Charge transfer with five strictly correlated electrons on 10 sites of a simple cubic lattice

A finite lattice model has five electrons, at most one per site. The sites are A (0,0,0), B (1,0,0), C (0,1,0), D (7,0,0), E (3,0,1), F (4,0,1), G (5,0,1), H (6,0,1), J (7,0,1), K (7,1,1). The Coulomb pair energy 100/r is rounded to w = 100, 71, 50, 45, 33, 32, 30, 25, 24, 24, 20, 19, 17, 16, 16, 14, 14, 14 at squared distances r² = 1, 2, 4, 5, 9, 10, 11, 16, 17, 18, 26, 27, 36, 37, 38, 49, 50, 51. For 0 ≤ x ≤ 0.7 the mean occupations are ρ = A 0.2 + x, B 0.7 − x, C 0.6, D 0.5, E 0.9 − x, F 0.6, G 0.8 − x, H 0.3 + x, J 0.4, K x. A plan is a mixture of configurations (lists of occupied sites) with these means, and V(x) is the least mean repulsion of any plan.

The pair energies are
    B   C  D  E   F   G   H   J   K
A 100 100 14 32  24  20  16  14  14
B      71 17 45  32  24  20  16  16
C         14 30  24  19  16  14  14
D            24  32  45  71 100  71
E               100  50  33  25  24
F                   100  50  33  32
G                       100  50  45
H                           100  71
J                               100

Lower bounds. For a potential u on the sites, let c be the least of repulsion minus summed u over the 252 configurations. Averaging over a plan gives V(x) ≥ c + Σ u_i ρ_i(x), a line of slope u_A + u_H + u_K − u_B − u_E − u_G. Each u below is optimal at the stated x, and a configuration that attains c is in brackets.
1. At x = 0, u = (3, 31, 0, 21, 91, 130, 135, 90, 26, 20) has c = 441 − 380 = 61 (ADEFG) and Σuρ = 338.1 − 144x, so V ≥ 399.1 − 144x.
2. At x = 0.7, u = (33, 12, 31, 65, 0, 25, 79, 148, 123, 93) has c = 401 − 370 = 31 (ACDHK) and Σuρ = 237.9 + 183x, so V ≥ 268.9 + 183x.
3. Lines 1 and 2 cross at x ≈ 0.40, where u = (15, 0, 12, 27, 47, 91, 100, 93, 57, 27) has c = 361 − 238 = 123 (ACDFH) and Σuρ = 251.3 − 12x, so V ≥ 374.3 − 12x.
4. Lines 1 and 3 cross at x ≈ 0.19, where u = (3, 25, 0, 23, 71, 110, 119, 88, 28, 22) has c = 396 − 295 = 101 (ADEFH) and Σuρ = 292.3 − 102x, so V ≥ 393.3 − 102x.
5. Lines 2 and 3 cross at x ≈ 0.54, where u = (15, 0, 12, 46, 6, 31, 81, 112, 76, 46) has c = 361 − 216 = 145 (ACDFH) and Σuρ = 186 + 86x, so V ≥ 331 + 86x.
6. Lines 1 and 4 cross at x ≈ 0.14, where u = (2, 27, 0, 23, 87, 126, 134, 90, 28, 22) has c = 396 − 328 = 68 (ADEFH) and Σuρ = 330.1 − 134x, so V ≥ 398.1 − 134x.
7. Lines 3 and 4 cross at x ≈ 0.21, where u = (10, 0, 7, 22, 46, 85, 94, 87, 51, 21) has c = 354 − 208 = 146 (ACEGJ) and Σuρ = 231.3 − 22x, so V ≥ 377.3 − 22x.
8. Lines 3 and 5 cross at x ≈ 0.44, where u = (15, 0, 12, 46, 47, 72, 81, 112, 76, 46) has c = 361 − 257 = 104 (ACDFH) and Σuρ = 247.5 + 45x, so V ≥ 351.5 + 45x.
9. Lines 2 and 5 cross at x ≈ 0.64, where u = (19, 0, 17, 54, 0, 25, 82, 114, 87, 54) has c = 415 − 286 = 129 (ACDGH) and Σuρ = 190.6 + 105x, so V ≥ 319.6 + 105x.

Upper bounds. At both ends, and wherever the highest line changes, a plan attains it:
x = 0: 0.3 BCEGJ + 0.2 ADEFG + 0.2 BDEFH + 0.1 BCEGH + 0.1 BCFGJ + 0.1 CDEFG costs 0.3·344 + 0.2·441 + 0.2·424 + 0.1·408 + 0.1·383 + 0.1·438 = 399.1.
Lines 1 and 6, x = 1/10 = 0.1: 0.3 ADEFH + 0.2 BCEGJ + 0.2 BCFGJ + 0.1 BCEGK + 0.1 BDEGH + 0.1 CDEFG costs 0.3·396 + 0.2·344 + 0.2·383 + 0.1·338 + 0.1·429 + 0.1·438 = 384.7.
Lines 6 and 4, x = 4.8/32 = 0.15: 0.35 ADEFH + 0.25 BCFGJ + 0.15 BCEGJ + 0.1 BCEGK + 0.1 CDEGH + 0.05 BDEGK costs 0.35·396 + 0.25·383 + 0.15·344 + 0.1·338 + 0.1·402 + 0.05·361 = 378.
Lines 4 and 7, x = 16/80 = 0.2: 0.3 ADEFH + 0.2 BCEGJ + 0.2 BCFGJ + 0.1 ADEGH + 0.1 BCFHK + 0.1 CDEGK costs 0.3·396 + 0.2·344 + 0.2·383 + 0.1·405 + 0.1·346 + 0.1·336 = 372.9.
Lines 7 and 3, x = 3/10 = 0.3: 0.2 ADEFH + 0.2 BCFHJ + 0.1 ACEGJ + 0.1 ADEGH + 0.1 ADEGK + 0.1 BCFGJ + 0.1 BCFHK + 0.1 CDEGK costs 0.2·396 + 0.2·376 + 0.1·354 + 0.1·405 + 0.1·339 + 0.1·383 + 0.1·346 + 0.1·336 = 370.7.
Lines 3 and 8, x = 22.8/57 = 0.4: 0.2 ACFHJ + 0.2 ADEGK + 0.2 BCFHJ + 0.1 ADEFH + 0.1 ADEGH + 0.1 BCFHK + 0.1 CDEGK costs 0.2·391 + 0.2·339 + 0.2·376 + 0.1·396 + 0.1·405 + 0.1·346 + 0.1·336 = 369.5.
Lines 8 and 5, x = 20.5/41 = 0.5: 0.3 ACFHJ + 0.1 ADEGH + 0.1 ADEGK + 0.1 ADEHK + 0.1 ADFHK + 0.1 BCFHJ + 0.1 BCFHK + 0.1 CDEGK costs 0.3·391 + 0.1·405 + 0.1·339 + 0.1·370 + 0.1·395 + 0.1·376 + 0.1·346 + 0.1·336 = 374.
Lines 5 and 9, x = 11.4/19 = 0.6: 0.4 ACFHJ + 0.2 ADEHK + 0.2 ADFHK + 0.1 BCGHK + 0.1 CDEGK costs 0.4·391 + 0.2·370 + 0.2·395 + 0.1·396 + 0.1·336 = 382.6.
Lines 9 and 2, x = 50.7/78 = 0.65: 0.35 ACFHJ + 0.25 ADFHK + 0.15 ADEHK + 0.1 ACGHK + 0.1 CDEHK + 0.05 BCGJK costs 0.35·391 + 0.25·395 + 0.15·370 + 0.1·415 + 0.1·368 + 0.05·369 = 387.85.
x = 0.7: 0.3 ACFHJ + 0.3 ADFHK + 0.1 ACGHK + 0.1 ACHJK + 0.1 ADEHK + 0.1 CDEHK costs 0.3·391 + 0.3·395 + 0.1·415 + 0.1·459 + 0.1·370 + 0.1·368 = 397.
Mixing neighbouring plans attains it in between, so V is exact throughout. Its greatest sag below its end-to-end chord is 28.4, and relative to that the largest gap was 98% with 2 lines, 34% with 3 or 4, 8.4% with 5 to 7 and 2.7% with 8.

At a kink two potentials are optimal, so their difference stops a combination of counts n from fluctuating:
x | slope | in every optimal plan
0.1 | −144 → −134 | 6n(DJK) + 4n(CH) + 3n(AG) = 13, and also n(CH) = 1
0.15 | −134 → −102 | n(A) − 2n(BH) − 15n(G) − 16n(EF) = −33, and also n(EFG) = 2
0.2 | −102 → −22 | 6n(J) + 4n(AC) + 3n(DHK) = 10, and also n(AC) = 1
0.3 | −22 → −12 | 6n(B) + 5n(E) + n(ACD) = 7, and also n(BE) = 1
0.4 | −12 → 45 | n(DHJK) − n(FG) = 1
0.5 | 45 → 86 | n(EF) = 1
0.6 | 86 → 105 | 17n(J) + 14n(DK) + 11n(C) + 10n(A) + 8n(H) + 7n(G) + 6n(B) = 46, and also n(JK) = 1
0.65 | 105 → 183 | 39n(K) + 36n(J) + 34n(H) + 14n(AC) + 12n(B) + 11n(D) − 3n(G) = 98, and also n(EFG) = 1
For any bias b between −102 and −22, V(x) − bx is least at x = 0.2.